Boundary terms in a cluster bound for the spinless t–V model on the square lattice with diagonal bonds at n = 1/2

Spinless fermions move on an infinite two-dimensional lattice. The bond vectors, in the lattice basis, are of two types:
  α (sides): (1,0), (0,1), with t = 1, V = −0.5
  β (diagonals): (1,1), (1,−1), with t = −0.5, V = −0.25
Each site has eight bonds.

  H = Σ_bonds [−t T_ij + V q_i q_j],

with T_ij = c†_i c_j + h.c. and q_i = n_i − ½. There are n = 1/2 fermions per site, and e is the ground-state energy per site.

Take the cluster 01 02 10 11 12 20 21, with sites numbered 1 to 7 in that order. Sites are named by position, so 10 is the site at (1,0). Which equalities between the means of equivalent operators raise its lower bound on e most, starting from equal weights?

Bounds are rounded outwards (lower ones down, upper ones up), and a tiny safety margin can shift even round values. Gaps and percentages come from the printed numbers.

Averaging a ground state over the lattice's symmetries keeps its energy and gives equivalent terms equal means. So if a cluster operator h has the same total coefficient, for each type of term, as one cell of H − μ Σ q_i, then e = ⟨h⟩, which is at least the lowest level λ of h over all sectors of particle number. Each bound has its own best μ, and a cluster's means refer to a mixture of the lowest states of h with the right density. The cluster has the bonds α 12 14 25 34 36 45 47 67, β 13 15 24 37 46 57. Equal weights give
  h = −0.25(T_12 + T_14 + T_25 + T_34 + T_36 + T_45 + T_47 + T_67) + (1/6)(T_13 + T_15 + T_24 + T_37 + T_46 + T_57) − 0.125(q_1 q_2 + q_1 q_4 + q_2 q_5 + q_3 q_4 + q_3 q_6 + q_4 q_5 + q_4 q_7 + q_6 q_7) − (1/12)(q_1 q_3 + q_1 q_5 + q_2 q_4 + q_3 q_7 + q_4 q_6 + q_5 q_7) − μ[(1/7)(q_1 + q_2 + q_3 + q_4 + q_5 + q_6 + q_7)],
and e ≥ −1.0857 at μ ≈ −1.31. The largest sector has 35 states. Some of the means that should agree are (uncertified)
  T_12 0.462, T_14 0.434;
  T_13 −0.530, T_15 −0.052, T_24 −0.161;
  q_1 q_3 −0.070, q_1 q_5 0.005, q_2 q_4 −0.015;
  q_1 −0.026, q_2 −0.038, q_4 0.180.

Upper bounds come from trial states. Uncorrelated sites, filled at random, have energy 0. A Hartree–Fock state with about equal densities on all sites gives e ≤ −0.8218. Separate strips holding 17/20 of the bonds, in matrix-product states of bond dimension 50, give e ≤ −0.7659. A gap is the distance from a lower bound to −0.8218, relative to the energy 0.8218 gained over the uncorrelated sites.

If operators F and G are equivalent in the lattice, a multiple of F − G may be added to h, and the best one forces ⟨F⟩ = ⟨G⟩. Below, operators are averaged over the permutations generated by (1 3)(2 6)(5 7) and (1 5)(3 7). For the five types of operator whose means disagree most, among simple ones on up to three orbitals, imposing just the most violated relation gives
  T_15 − T_13, with mean 0.478: e ≥ −1.0338;
  q_4 − q_2, with mean 0.218: e ≥ −1.0763;
  q_1 T_23 − q_4 T_16, with mean 0.145: e ≥ −1.0384;
  q_4 T_12 − q_1 T_45, with mean 0.121: e ≥ −1.0666;
  q_1 T_37 − q_1 T_57, with mean 0.099: e ≥ −1.0561.
Each step below makes such trials and keeps the best, reoptimizing all coefficients. An arrow is a translation, and ~ another symmetry.
step | F | G | their sites | ⟨F⟩, ⟨G⟩ before | both after | lower bound | its rise as a share of the starting gap
1 | T_15 | T_13 | 01 12 ~ 01 10 | −0.052, −0.530 | −0.276 | −1.0338 | 20%
2 | q_1 T_23 | q_4 T_16 | 01 02 10 ~ 11 01 20 | 0.050, −0.017 | 0.037 | −1.0225 | 4.3%
3 | q_4 T_13 | q_2 T_15 | 11 01 10 ~ 02 01 12 | −0.091, −0.158 | −0.119 | −1.0178 | 1.8%
4 | q_4 | q_2 | 11 → 02 | 0.104, −0.076 | 0.034 | −1.0096 | 3.1%
5 | q_2 T_14 | q_1 T_34 | 02 01 11 ~ 01 10 11 | 0.114, 0.069 | 0.083 | −1.0054 | 1.6%
6 | q_1 T_25 | q_1 T_45 | 01 02 12 ~ 01 11 12 | 0.096, 0.075 | 0.085 | −1.0040 | 0.5%
7 | T_24 | T_15 | 02 11 ~ 01 12 | −0.183, −0.212 | −0.207 | −1.0028 | 0.5%
8 | q_4 T_15 | q_1 T_24 | 11 01 12 ~ 01 02 11 | −0.098, −0.114 | −0.105 | −1.0020 | 0.3%
9 | T_12 | T_14 | 01 02 ~ 01 11 | 0.395, 0.379 | 0.386 | −1.0018 | 0.1%
10 | q_2 T_13 | q_1 T_46 | 02 01 10 ~ 01 11 20 | 0.030, 0.027 | 0.028 | −1.0018 | 0%

At step 2 the largest mismatch, 0.208 between q_4 and q_2, would have gained 0.0053, against 0.0113 for the one kept. Steps 2, 3, 5, 6, 8 and 10 bring in operators that h did not contain. Rounded to three decimals, the final certificate, at μ = −1.254, adds to h
  0.186(T_15 − T_13) + 0.116(q_1 T_23 − q_4 T_16) + 0.144(q_4 T_13 − q_2 T_15) + 0.206(q_4 − q_2) + 0.306(q_2 T_14 − q_1 T_34) + 0.162(q_1 T_25 − q_1 T_45) + 0.095(T_24 − T_15) + 0.076(q_4 T_15 − q_1 T_24) + 0.03(T_12 − T_14) + 0.019(q_2 T_13 − q_1 T_46).
With 0, 1, 2, … fermions the lowest levels are about −1.002, −0.998, −0.981, −1.002, −1.002, −1.002, −0.65, 0.25. The proved minimum gives e ≥ −1.0021. A separate certificate, not shown, has less rounded coefficients, and its own minimum over all particle numbers gives −1.0018.

Optimizing the weights of H's terms imposes 8 relations and gives −1.0065. Whole families add to that:
family | more relations | lower bound | share of that gap closed
+ q_k T_ij | 11 | −1.0012 | 2.9%
+ q_k q_i q_j | 4 | −1.0027 | 2.1%
+ the families on up to three orbitals together | 15 | −1.0012 | 2.9%
The single families' largest mismatches at the optimized weights are q_4 T_13 −0.095 against q_2 T_15 −0.125; q_1 q_4 q_5 −0.032 against q_1 q_2 q_5 −0.045.
The last row took 0.1 s from a warm start, and the ten chosen relations reach 99.3% of its gain over their starting point.

The gap 0.1794 of the best bound splits among the terms of H by the difference of their uncertified means:
term | coefficient per site | mean in the bound | in the best trial state | part of the gap
T_ij on α bonds | −2 | 0.3867 | 0.3853 | 0.003
q_i q_j on α bonds | −1 | 0.0001 | −0.0371 | 0.037
T_ij on β bonds | 1 | −0.2136 | −0.0894 | 0.124
q_i q_j on β bonds | −0.5 | 0.0281 | −0.0020 | 0.015

Result: −1.0012 ≤ e ≤ −0.8218, a gap of 22%. The lower bound comes from adding the family q_k T_ij, by a separate certificate that is not shown.